Ising model on the hexagonal lattice of chains, with J₁, J₂, J₅ and h

The infinite hexagonal lattice of chains consists of the integer points (x, y, z), with metric R² = 3x² + 3xy + 3y² + 2z². Each site has a spin σ = ±1, and H = Σ J σᵢσⱼ − Σ h σᵢ, counting each pair once, with couplings labelled by symmetry class.

class | R² | example | pairs per site
1 | 2 | (0,0,0) to (0,0,1) | 1
2 | 3 | (0,0,0) to (1,0,0) | 3
5 | 9 | (0,0,0) to (1,1,0) | 3

Bound the ground-state energy per site, E₀, for (J₁, J₂, J₅, h) = (3, 1, 1, 12), (4, 1, 2, 14), (−3, 2, 1, 10), (−8, 1, 1, 3), (4, 2, −1, 9) and (2, 1, −1, 1).

With spatial averages M = ⟨σ⟩ and C = ⟨σᵢσⱼ⟩, the energy per site is E = J₁C₁ + 3J₂C₂ + 3J₅C₅ − hM. An inequality that holds in every state of a small cluster can be averaged over all the cluster's symmetry images. That makes it a linear constraint on these moments in any configuration, periodic or not. Below, a, b, c, … are the values on a cluster's sites, in order, and brackets give the classes of their pairs. Each step adds a constraint that the last optimum violates, and minimizes E again. The steps were picked from a wider search, with the final certificate known.

For (3, 1, 1, 12), E = −12M + 3C₁ + 3C₂ + 3C₅. Term by term, E ≥ −21 at the moments (M, C₁, C₂, C₅) = (1, −1, −1, −1).
On the pair a (0,0,0), b (1,1,0) [in class 5], L₁ = ⟨(1−a)(1−b)⟩ = 1 − 2M + C₅ ≥ 0. It was −2 at the last optimum; now linear programming gives E ≥ −15 at (1, −1, −1, 1).
On (0,0,0), (1,0,0) [in class 2], L₂ = ⟨(1−a)(1−b)⟩ = 1 − 2M + C₂ ≥ 0. It was −2; now E ≥ −9 at (1, −1, 1, 1).
On (0,0,0), (0,0,1) [in class 1], L₃ = ⟨(1−a)(1−b)⟩ = 1 − 2M + C₁ ≥ 0. It was −2, but (0, −1, −1, −1) still reaches −9.
On the equilateral triangle a (2,0,0), b (0,1,0), c (1,2,0) [all pairs in class 5], ⟨(a+b+c)²⟩ = 3 + 6C₅ ≥ 1, as the sum is odd, so L₄ = 1 + 3C₅ ≥ 0. It was −2; now E ≥ −7 at (1/3, −1/3, −1/3, −1/3).
On the centred triangle a (1,−1,0), b (−1,0,0), c (0,0,0), d (0,1,0) [ac, bc, cd in class 2; ab, ad, bd in 5], ⟨(a+b+c+d−1)²⟩ = 5 − 8M + 6C₂ + 6C₅ ≥ 1, so L₅ = 2 − 4M + 3C₂ + 3C₅ ≥ 0. It was −4/3; now E ≥ −6 at (1/2, 0, 0, 0).
The certificate is E + 6 = (3/4)L₁ + (3/4)L₂ + 3L₃ + (3/4)L₅, in which no term is negative. From above, a search of periodic cells suggests σ = −1 only at (0,0,0), with periods (1,0,1), (1,0,−1), (−1,2,1) (4-site cell). Per cell 2 of 4, 6 of 12 and 6 of 12 pairs are antiparallel, which matches the optimum, so E₀ = −6.
Relative to the ordering energy (a uniformly random configuration’s energy minus this one’s), 6, the gap went 250%, 150%, 50%, 50%, 17%, 0, and dropping one constraint reopens it to 17% (L₁), 17% (L₂), 50% (L₃) or 17% (L₅). For general couplings the multipliers are (6J₅ + 3h − 6J₁ − 18J₂)/8 on L₁, (6J₂ + 3h − 6J₁ − 18J₅)/8 on L₂, J₁ on L₃ and (2J₁ + 6J₂ + 6J₅ − h)/8 on L₅. Varying J₂ alone, the proof holds for 0 ≤ J₂ ≤ 4/3. Below 0 the structure is beaten by σ = +1 everywhere, with moments (1, 1, 1, 1).

For (4, 1, 2, 14), E = −14M + 4C₁ + 3C₂ + 6C₅. With L₁ to L₅, E ≥ −23/3 at (1/3, −1/3, 1/9, −1/3).
The certificate is E + 23/3 = L₁ + 4L₃ + (2/3)L₄ + L₅. Take σ = −1 only where y − z ≡ 0 mod 3 (3-site cell). Per cell 2 of 3, 4 of 9 and 6 of 9 pairs are antiparallel, which matches the optimum, so E₀ = −23/3.
Relative to the ordering energy, 23/3, dropping one constraint reopens the gap to 17% (L₁), 43% (L₃), 17% (L₄) or 17% (L₅). The simpler choice of σ = −1 only where y + z ≡ 0 mod 2 (2-site cell) has moments (0, −1, −1/3, −1/3), so the certificate's nonzero term is L₁ = 2/3, and it lies 2/3 above the lower bound.

For (−3, 2, 1, 10), E = −10M − 3C₁ + 6C₂ + 3C₅. With L₁ to L₅, E ≥ −8 at (1/2, 1, 0, 0).
The certificate is E + 8 = 3L₂ + L₅ + 3(1 − C₁). Take σ = −1 only at (0,0,0), with periods (0,0,1), (2,0,0), (0,2,0) (4-site cell). Per cell 0 of 4, 6 of 12 and 6 of 12 pairs are antiparallel, which matches the optimum, so E₀ = −8.
Relative to the ordering energy, 8, dropping one constraint reopens the gap to 50% (L₂) or 25% (L₅). For general couplings the multipliers are (6J₅ + 3h − 18J₂)/8 on L₁, (6J₂ − 18J₅ + 3h)/8 on L₂, (6J₂ + 6J₅ − h)/8 on L₅ and −J₁ on (1 − C₁). Varying h alone, the proof holds for 10 ≤ h ≤ 18. Above 18 the structure is beaten by σ = +1 everywhere, with moments (1, 1, 1, 1).

For (−8, 1, 1, 3), E = −3M − 8C₁ + 3C₂ + 3C₅. With L₁ to L₅, E ≥ −21/2 at (−1/2, 1, −1, −1/3).
On (0,0,0), (1,0,0), (0,1,0) [all pairs in class 2], (a+b+c)² ≥ 1 gives L₆ = 1 + 3C₂ ≥ 0. It was −2; now E ≥ −10 at (0, 1, −1/3, −1/3).
The certificate is E + 10 = (1/4)L₄ + (3/4)L₅ + (1/4)L₆ + 8(1 − C₁). Take σ = −1 only where y ≡ 0 mod 2 (2-site cell). Per cell 0 of 2, 4 of 6 and 4 of 6 pairs are antiparallel, which matches the optimum, so E₀ = −10.
Relative to the ordering energy, 10, the gap went 5.0%, 0, and dropping one constraint reopens it to 5.0% (L₄), 10% (L₅) or 5.0% (L₆). As M = (1/4)L₄ − (1/4)L₅ + (1/4)L₆, any configuration within ε of E₀ has −(1/3)ε ≤ M ≤ ε.

For (4, 2, −1, 9), E = −9M + 4C₁ + 6C₂ − 3C₅. With L₁ to L₆, E ≥ −28/3 at (1/3, −1/3, −1/3, 1).
The certificate is E + 28/3 = (1/2)L₂ + 4L₃ + (11/6)L₆ + 3(1 − C₅). Take σ = −1 only where x − y − z ≡ 0 mod 3 (3-site cell). Per cell 2 of 3, 6 of 9 and 0 of 9 pairs are antiparallel, which matches the optimum, so E₀ = −28/3.
Relative to the ordering energy, 28/3, dropping one constraint reopens the gap to 7.1% (L₂), 29% (L₃) or 39% (L₆). As C₁ = −1/3 − L₂ + L₃ + (1/3)L₆, any configuration within ε of E₀ has −1/3 − 2ε ≤ C₁ ≤ −1/3 + (1/4)ε.

For (2, 1, −1, 1), E = −M + 2C₁ + 3C₂ − 3C₅. With L₁ to L₆, E ≥ −6 at (0, −1, −1/3, 1).
The certificate is E + 6 = (1/2)L₃ + L₆ + (3/2)(1 + C₁) + 3(1 − C₅). Take σ = −1 only where 2x − 2y + 3z ≡ 0, 1, 2 mod 6 (6-site cell). Per cell 6 of 6, 12 of 18 and 0 of 18 pairs are antiparallel, which matches the optimum, so E₀ = −6.
Relative to the ordering energy, 6, dropping one constraint reopens the gap to 5.6% (L₃) or 33% (L₆). The simpler choice of σ = −1 only where x − y − z ≡ 0 mod 3 (3-site cell) has moments (1/3, −1/3, −1/3, 1), so the certificate's nonzero term is 1 + C₁ = 2/3, and it lies (3/2)·(2/3) = 1 above the lower bound.

The searches whose results were kept took 0.8 s.